Sharing the kinetic energy among the terms of the potential −1/√r + r in two dimensions

In the continuum in two dimensions, H = −∇² + V(r) (ħ = 1, mass ½), with V(r) = −1/√r + r. Bound the lowest level E for |m| = 1, |m| = 2 and |m| = 4 by splitting H into two one-term problems. Errors, in brackets, are relative to the kinetic energy.

Bounds are rounded outwards (lower ones down, upper ones up), and the scaled levels ε are rounded down. Errors come from the printed numbers.

Give each term a share x of T = −∇². The lowest level of a sum is at least the sum of the lowest levels, which by scaling are ε/x^(1/3) for −1/√r and x^(1/3) ε for r. Each ε is the level for coefficients of unit size. It depends on λ, where the centrifugal term is (λ² − ¼)/r². Validated node counts bound ε from below. The best shares make ⟨T⟩ equal in the pieces' own ground states. Next, λ²/r² can have its own shares y, so that a piece's kinetic part is proportional to x(−d²/dr² − 1/(4r²)) + yλ²/r², and its own λ is λ√(y/x). The best y make the pieces agree on ⟨1/r²⟩ too. Moments are uncertified, as is a piece's slack, which is its energy in the true state minus its lowest level. Errors are measured from the middle of the true level's interval.

For |m| = 1, λ = 1, and the true level has 2.087363 < E < 2.087364, ⟨T⟩ ≈ 1.10 and ⟨1/r²⟩ ≈ 0.598. With ε = −0.34284 and 2.87209, equal shares give −0.432 + 2.280, or E ≥ 1.84 (22%), and ⟨T⟩ ≈ 0.288 and 1.52. Shares 0.184 and 0.816 give −0.602771 + 2.683870, or E ≥ 2.0810 (0.58%), with ⟨T⟩ ≈ 1.09 and 1.10, and ⟨1/r²⟩ ≈ 0.673 and 0.583. With both kinds of share:
term | x | y | own λ | ε | level | ⟨1/r²⟩ | share of slack
−1/√r | 0.13 | 0.227 | 1.3214 | −0.303919 | −0.59994 | 0.599 | 87%
r | 0.87 | 0.773 | 0.94261 | 2.81337 | 2.68576 | 0.599 | 13%
This sums to E ≥ 2.0858 (0.14%), so y removes 75% of the error. The radial function r exp(−½(r/b)²) has ⟨H⟩ ≈ 2/b² − 0.919063/√b + 1.3293404b. At b = 1.35 that is 1.097394 − 0.791003 + 1.794610, so E ≤ 2.102 (1.3%). The radial function r exp(−½(r/b)^1.7) has ⟨H⟩ ≈ 1.419432/b² − 0.8515155/√b + 1.57278b. At b = 1.14 that is 1.092207 − 0.797517 + 1.792969, so E ≤ 2.08766 (0.027%).

For |m| = 2, λ = 2, and the true level has 3.1574316 < E < 3.1574317, ⟨T⟩ ≈ 1.39 and ⟨1/r²⟩ ≈ 0.244. With ε = −0.248875 and 3.8175, equal shares give −0.314 + 3.030, or E ≥ 2.71 (32%), and ⟨T⟩ ≈ 0.209 and 2.02. Shares 0.121 and 0.879 give −0.50318 + 3.65686, or E ≥ 3.1536 (0.28%), with ⟨T⟩ ≈ 1.39 and 1.39, and ⟨1/r²⟩ ≈ 0.265 and 0.241. With both kinds of share:
term | x | y | own λ | ε | level | ⟨1/r²⟩
−1/√r | 0.075 | 0.14 | 2.7325 | −0.211135 | −0.500656 | 0.243
r | 0.925 | 0.86 | 1.9284 | 3.75392 | 3.657623 | 0.244
This sums to E ≥ 3.15696 (0.034%), so y removes 88% of the error. The radial function r² exp(−½(r/b)^1.7) has ⟨H⟩ ≈ 2.0009337/b² − 0.7314864/√b + 2.0297629b. At b = 1.2 that is 1.3895373 − 0.6677527 + 2.4357155, so E ≤ 3.157501 (0.0050%).

For |m| = 4, λ = 4, and the true level has 4.8876251 < E < 4.8876252, ⟨T⟩ ≈ 1.90 and ⟨1/r²⟩ ≈ 0.0979. With ε = −0.170467 and 5.42902, equal shares give −0.215 + 4.309, or E ≥ 4.09 (42%), and ⟨T⟩ ≈ 0.143 and 2.87. Shares 0.0719 and 0.9281 give −0.40995 + 5.29566, or E ≥ 4.8857 (0.10%), with ⟨T⟩ ≈ 1.90 and 1.90, and ⟨1/r²⟩ ≈ 0.103 and 0.0976. With both kinds of share:
term | x | y | own λ | ε | level | ⟨1/r²⟩
−1/√r | 0.041 | 0.0782 | 5.5242 | −0.140937 | −0.408724 | 0.0980
r | 0.959 | 0.9218 | 3.9217 | 5.37065 | 5.296225 | 0.0979
This sums to E ≥ 4.88750 (0.0066%), so y removes 93% of the error. The radial function r⁴ exp(−½(r/b)^1.7) has ⟨H⟩ ≈ 3.071303/b² − 0.6142857/√b + 2.778373186b. At b = 1.27 that is 1.9042117 − 0.5450904 + 3.5285339, so E ≤ 4.887656 (0.0016%).